An electron in a plane on a dipole of charges ±1 at a separation of 1.5: a lower bound from the local energy, built term by term

An electron moves in the xz plane around two fixed point charges on the z axis: A, of charge 1, at z = −0.75, and B, of charge −1, at z = 0.75. Its distances are a from A and b from B. E is the ground-state energy. In atomic units, without the constant Coulomb energy between A and B,
  H = −∇²/2 + V, with V = 1/b − 1/a.
A large variational calculation gives E ≈ −1.32176 (computed), and the continuum starts at 0. The task is to prove a lower bound without a basis set.

The configurations are |a − b| ≤ 1.5 ≤ a + b. Let c = (a² + b² − 2.25)/(2ab), the cosine of the angle between the directions to A and B. The lowest state is unique and has no nodes, so it is a function of a and b. With Δ = ∇²,
  |∇a|² = 1, |∇b|² = 1, ∇a·∇b = c, Δa = 1/a, Δb = 1/b.

The local energy of φ = exp(−S) is
  W = Hφ/φ = V + ΔS/2 − |∇S|²/2.
For any state ψ of this form, integration by parts gives ⟨ψ|H − W|ψ⟩ = ∫|∇ψ − ψ∇φ/φ|²/2 ≥ 0, so E ≥ inf W (Barta's inequality). Here S must be finite inside the region. It may have cusps, but no kink across a line, which would add a delta function to W. W is concave in the coefficients of S, so optimizing them is a convex problem with one constraint for each configuration, and only a few constraints are active. Adding a multiple of f to S changes W at the rate Δf/2 − ∇S·∇f. It can raise the best bound by at most its coefficient times the sum of these rates, weighted by the active constraints' Lagrange multipliers. Limits are for ε → 0⁺. Where W diverges, the constraint is that its leading coefficient is not negative, and the rates are those of that coefficient. The rates use the printed coefficients. Multipliers and optimized values are only computed. The multipliers add up to 1, apart from those where W diverges, and negligible ones are left out. “Proved” means that W ≥ the bound, with its denominators cleared, was verified rigorously for all configurations by Bernstein subdivision. Proved bounds are rounded down, and the gaps and their percentages come from the bounds and E as printed.

Start with S = αa + βb, for which
  W = (α − 2)/(2a) + (β + 2)/(2b) − α²/2 − β²/2 − αβc.
With β = −0.17 and α = 2.01, E ≥ −1.7 is proved, which leaves a gap of 0.38 to the computed E.
At the optimum, the active constraints are:
  (1) a = 1/ε + 1.5, b = 1/ε (far away, on the axis, on the side of B): W → −α²/2 − αβ − β²/2, multiplier 0.58
  (2) a = 0.105, b = 1.395 (between A and B, on the side of A): multiplier 0.42
Constraint (2) lies on a = 0.75 + 0.5ℓ, b = 0.75 − 0.5ℓ for some ℓ, where
  W = −(α − β)²/2 + 2(α − 2)/(3 + 2ℓ) + 2(β + 2)/(3 − 2ℓ).

Each new term comes from a scan of simple ones, with constants sized from the variational wave function. Every candidate in turn is added, with all the coefficients roughly optimized, and one is picked by how much of the gap it closes, with a penalty for a long Δf. The other candidates shown are sampled afterwards, favouring those that gain, but leaving out any that beat it or nearly tie. Pairs of the candidates shown are tried too, though some may be skipped. A pair is kept only if it looks clearly better than those tried that include the term picked and have no tiny coefficient. The search also tries dropping a term that it added earlier, or changing any constant in it. These tries are reported only when they are adopted.

Round 1. About 50 candidates are tried for a term γf, including these:
  f = ln(0.5 + b), Δf = 2/(b(1 + 2b)²).
  f = b²/(3 + b²), Δf = −12(b² − 3)/(3 + b²)³.
  f = (a − b)²/(0.5 + (a − b)²), Δf = (9 − 62a² + 124ab − 62b² + 16a⁴ − 64a³b + 96a²b² − 64ab³ + 16b⁴)/(ab(1 + 2a² − 4ab + 2b²)³).
  f = (a − b)²/(2 + (a − b)²), Δf = (18 − 43a² + 86ab − 43b² + 8a⁴ − 32a³b + 48a²b² − 32ab³ + 8b⁴)/(ab(2 + a² − 2ab + b²)³).
  f = ab/(5 + a + b), Δf = a/(b(5 + a + b)) + b/(a(5 + a + b)) + 2c/(5 + a + b) − a(3 + 2c)/(5 + a + b)² − b(3 + 2c)/(5 + a + b)² + 4ab(1 + c)/(5 + a + b)³.
With all the coefficients optimized again:
  f | rates at (1), (2) | weighted sum | best γ | bound
  ln(0.5 + b) | 0, 1.2 | 0.50 | 0.60 | −1.44
  b²/(3 + b²) | 0, 0.80 | 0.34 | 0.74 | −1.45
  (a − b)²/(0.5 + (a − b)²) | 0, −0.90 | −0.38 | −0.050 | −1.67
  (a − b)²/(2 + (a − b)²) | 0, −0.50 | −0.21 | −0.14 | −1.66
  ab/(5 + a + b) | −0.92, 0.42 | −0.36 | −0.95 | −1.37
Keep ab/(5 + a + b), so that S = αa + βb + γab/(5 + a + b).
With γ = −0.95, β = −0.091 and α = 2.22, E ≥ −1.368 is proved, which leaves a gap of 0.046.
At the optimum, the active constraints are:
  (1) a = 0.732, b = 1.405 (on the side of A): multiplier 0.86
  (2) a = 1/ε + 1.5, b = 1/ε (far away, on the axis, on the side of B): W → −α²/2 − αβ − αγ/2 − β²/2 − βγ/2 − γ²/8, multiplier 0.14
  (3) a = ε, b = 1.5 + ε (at A): εW → α/2 + 3γ/26 − 1, multiplier 2.8

Round 2. About 45 candidates are tried for a term δf, including these:
  f = (a − b)²/(5 + (a − b)²), Δf = 5(45 − 67a² + 134ab − 67b² + 8a⁴ − 32a³b + 48a²b² − 32ab³ + 8b⁴)/(2ab(5 + a² − 2ab + b²)³).
  f = ln(5 + b), Δf = 1/(b(5 + b)) − 1/(5 + b)².
  f = ln(2 + (a − b)²), Δf = (18 − 25a² + 50ab − 25b²)/(2ab(2 + a² − 2ab + b²)²).
  f = ln(0.5 + a), Δf = 2/(a(1 + 2a)²).
  f = ln(1 + a² + b²), Δf = 17/(1 + a² + b²)².
  f = ln(2 + a + b), Δf = 1/(a(2 + a + b)) + 1/(b(2 + a + b)) − 2(1 + c)/(2 + a + b)².
With all the coefficients optimized again:
  f | rates at (1), (2), (3) | weighted sum | best δ | bound
  (a − b)²/(5 + (a − b)²) | 0.56, 0, −0.14 | 0.090 | 0.16 | −1.354
  ln(5 + b) | 0.029, 0, 0 | 0.025 | 0.19 | −1.363
  ln(2 + (a − b)²) | 1.33, 0, −0.353 | 0.16 | 0.070 | −1.355
  ln(0.5 + a) | −1.4, 0, 1 | 1.6 | 0.016 | −1.347
  ln(1 + a² + b²) | −0.23, 0, 0 | −0.20 | −0.045 | −1.358
  ln(2 + a + b) | −0.33, 0, 0.14 | 0.11 | 0.15 | −1.356
Keep ln(0.5 + a), so that S = αa + βb + γab/(5 + a + b) + δ ln(0.5 + a).
With δ = 0.016, γ = −0.93, β = −0.08 and α = 2.184, E ≥ −1.348 is proved, which leaves a gap of 0.026.
At the optimum, the active constraints are:
  (1) a = 0.47, b = 1.46 (on the side of A): multiplier 0.78
  (2) a = 0.073, b = 1.55 (on the side of A): multiplier 0.17
  (3) a = 1/ε + 1.5, b = 1/ε (far away, on the axis, on the side of B): W → −α²/2 − αβ − αγ/2 − β²/2 − βγ/2 − γ²/8, multiplier 0.05

Round 3. About 45 candidates are tried for a term ηf, including these:
  f = (a − b)²/(0.5 + (a − b)²).
  f = ln(10 + a² + b²), Δf = 89/(10 + a² + b²)².
  f = ln(2 + (a − b)²).
  f = (a − b)²/(5 + (a − b)²).
With all the coefficients optimized again:
  f | rates at (1), (2), (3) | weighted sum | best η | bound
  (a − b)²/(0.5 + (a − b)²) | −0.12, −1.3, 0 | −0.31 | −0.013 | −1.3433
  ln(10 + a² + b²) | 0.13, −0.060, 0 | 0.091 | 0.13 | −1.3427
  ln(2 + (a − b)²) | 1.05, −4.17, 0 | 0.11 | 0.091 | −1.3382
  (a − b)²/(5 + (a − b)²) | 0.44, −1.7, 0 | 0.054 | 0.20 | −1.3397
Keep ln(2 + (a − b)²), so that S = αa + βb + γab/(5 + a + b) + δ ln(0.5 + a) + η ln(2 + (a − b)²).
With η = 0.09, δ = 0.012, γ = −0.96, β = −0.148 and α = 2.262, E ≥ −1.3388 is proved, which leaves a gap of 0.017.
At the optimum, the active constraints are:
  (1) a = 0.61, b = 1.61 (on the side of A): multiplier 0.58
  (2) a = 0.109, b = 1.494 (on the side of A): multiplier 0.32
  (3) a = 1.24, b = 1.14 (on the side of B): multiplier 0.08
  (4) a = 1/ε, b = 1/ε + 1.5 (far away, on the axis, on the side of A): W → −α²/2 − αβ − αγ/2 − β²/2 − βγ/2 − γ²/8, multiplier 0.02

Round 4. About 40 candidates are tried for a term ζf, including these:
  f = b²/(1 + b²), Δf = −4(b² − 1)/(1 + b²)³.
  f = (a − b)²/(2 + (a − b)²).
  f = ln(a² + b²), Δf = 9/(a² + b²)².
  f = a²/(0.2 + a), Δf = 4/(0.2 + a) − 5a/(0.2 + a)² + 2a²/(0.2 + a)³.
With all the coefficients optimized again:
  f | rates at (1), (2), (3), (4) | weighted sum | best ζ | bound
  b²/(1 + b²) | −0.21, −0.035, −0.12, 0 | −0.14 | −0.056 | −1.3330
  (a − b)²/(2 + (a − b)²) | 0.29, −1.0, 0.57, 0 | −0.11 | −0.018 | −1.3371
  ln(a² + b²) | −0.93, 0.88, −1.4, 0 | −0.37 | −0.014 | −1.3352
  a²/(0.2 + a) | −1.0, 2.9, −1.6, −1.6 | 0.19 | 0.0021 | −1.3379
Keep b²/(1 + b²), so that S = αa + βb + γab/(5 + a + b) + δ ln(0.5 + a) + η ln(2 + (a − b)²) + ζb²/(1 + b²).
With ζ = −0.06, η = 0.054, δ = 0.016, γ = −1.005, β = −0.1053 and α = 2.2406, E ≥ −1.3331 is proved, which leaves a gap of 0.011.

In all, S = 2.2406a − 0.1053b − 1.005ab/(5 + a + b) + 0.016 ln(0.5 + a) + 0.054 ln(2 + (a − b)²) − 0.06b²/(1 + b²)
gives E ≥ −1.3331. The gap is 3.0% of the first one, and 0.86% of the binding energy. Optimized, all the terms give −1.3330, and leaving out one that was added earlier would give:
  without ab/(5 + a + b): −1.479
  without ln(0.5 + a): −1.355
  without ln(2 + (a − b)²): −1.3414